Frustrating spins 3/2 on a polyhedron of 7 triangles and 1 pentagon

All 7 sites have spin s = 3/2. H = Σ J Sᵢ·Sⱼ over 13 bonds:
J = 1 on 1–2, 1–3, 1–4, 2–6, 3–6, 4–6, 5–6, 6–7
J = x on 2–3, 2–7, 3–4, 4–5, 5–7
As x rises from 0, bound the first point x* at which the ground state's total spin changes.

Bounds are rounded outwards (lower ones down, upper ones up), and the intercepts and slopes of the states' lines are rounded up. Percentages come from the printed bounds.

Write H = A + xB. For x ≤ 0, Lieb–Mattis applies to the sublattices {1,6} and {2,3,4,5,7}, of spins 2×3/2 = 3 and 5×3/2 = 15/2, so S = 9/2. Let E be the lowest energy with S = 9/2, and F that of the other 10 sectors. Certified diagonalization (0.1 s) gives, at x = 0:
S | multiplets | energy ≥ | slope ⟨B⟩ ≤
1/2 | 210 | −15.001 | −0.083
3/2 | 364 | −16.501 | 0.751
5/2 | 426 | −17.920 | 3.183
7/2 | 400 | −19.367 | 6.617
9/2 | 315 | −20.830 | 11.053
11/2 | 210 | −17.214 | 11.002
13/2 | 119 | −12.617 | 11.052
15/2 | 56 | −6.924 | 11.170
The 3 sectors left out have energy ≥ 0.260.

Split B into solvable pieces, with S(…) summing spins:
  0.5 S₂·S(3,7) ≥ −0.5×(3/2)×(3 + 1) = −3; likewise S₄·S(3,5)
  0.5 S₃·S(2,4) ≥ −0.5×(3/2)×(3 + 1) = −3
  0.5 S₅·S(4,7) ≥ −0.5×(3/2)×(3 + 1) = −3; likewise S₇·S(2,5)
Pairs in several pieces get their full J: 2×0.5 = 1 on 2–3, 2–7, 5–7 (and pairs equivalent by symmetry). So B ≥ −2×3 − 3 − 2×3 = −15. By Weyl, F ≥ −19.367 − 15x while E's state at x = 0 gives E ≤ −20.829 + 11.053x, so x* ≥ 1.462/26.053 ≥ 0.0561.

E and F are concave, so they lie above their chords and below their states' lines ⟨A⟩ + x⟨B⟩. The spin holds while one of E's lines is under F's chords, and has changed once one of F's lines is under E's chords. A coarse scan first finds the spin changed at x = 0.5, so start there.
x = 0.5: E ≥ −15.348 with line −20.754 + 10.814x, and F ≥ −16.724 (S = 5/2) with line −17.643 + 1.84x.
  −20.829 + 11.053x minus F's chord is −1.462 at 0 and 1.4215 at 0.5, so x* ≥ 0.5×1.462/2.8835 ≥ 0.253.
  S = 7/2's line from x = 0, −19.366 + 6.617x, minus E's chord is 1.464 at 0 and −0.7095 at 0.5, so x* ≤ 0.5×1.464/2.1735 ≤ 0.337.
x = 0.3: E ≥ −17.527 with line −20.812 + 10.955x, and F ≥ −17.479 (S = 7/2) with line −19.293 + 6.053x.
  [0, 0.3] is safe: at worst, at 0.3, −17.525 < −17.479.
  −20.812 + 10.955x minus F's chord is −0.0465 at 0.3 and 1.3895 at 0.5, so x* ≥ 0.3 + 0.2×0.0465/1.436 ≥ 0.3064.
  −19.293 + 6.053x minus E's chord is 0.0499 at 0.3 and −0.9185 at 0.5, so x* ≤ 0.3 + 0.2×0.0499/0.9684 ≤ 0.3104.
x = 0.312: E ≥ −17.3949 with line −20.8108 + 10.9487x, and F ≥ −17.4056 (S = 7/2) with line −19.2896 + 6.0389x.
  −20.8108 + 10.9487x minus F's chord is −0.04719 at 0.3 and 0.0107944 at 0.312, so x* ≥ 0.3 + 0.012×0.04719/0.0579844 ≥ 0.3097.
  −19.2896 + 6.0389x minus E's chord is 0.04907 at 0.3 and −0.0105632 at 0.312, so x* ≤ 0.3 + 0.012×0.04907/0.0596332 ≤ 0.3099.

So 0.3097 ≤ x* ≤ 0.3099. The width is 0.065% of the lower end, and Weyl's bound reached 18% of that end. To first order in x, S = 7/2 would cross at (−19.367 + 20.83)/(11.053 − 6.617) ≈ 0.330. Classical spins start to cant near 0.310. Further diagonalization finds a ground state with S = 7/2 at x = 0.311; S = 5/2 at x = 0.5; S = 1/2 at x = 1 and 1.5; S = 3/2 at x = 2; S = 5/2 at x = 3, 5 and 10.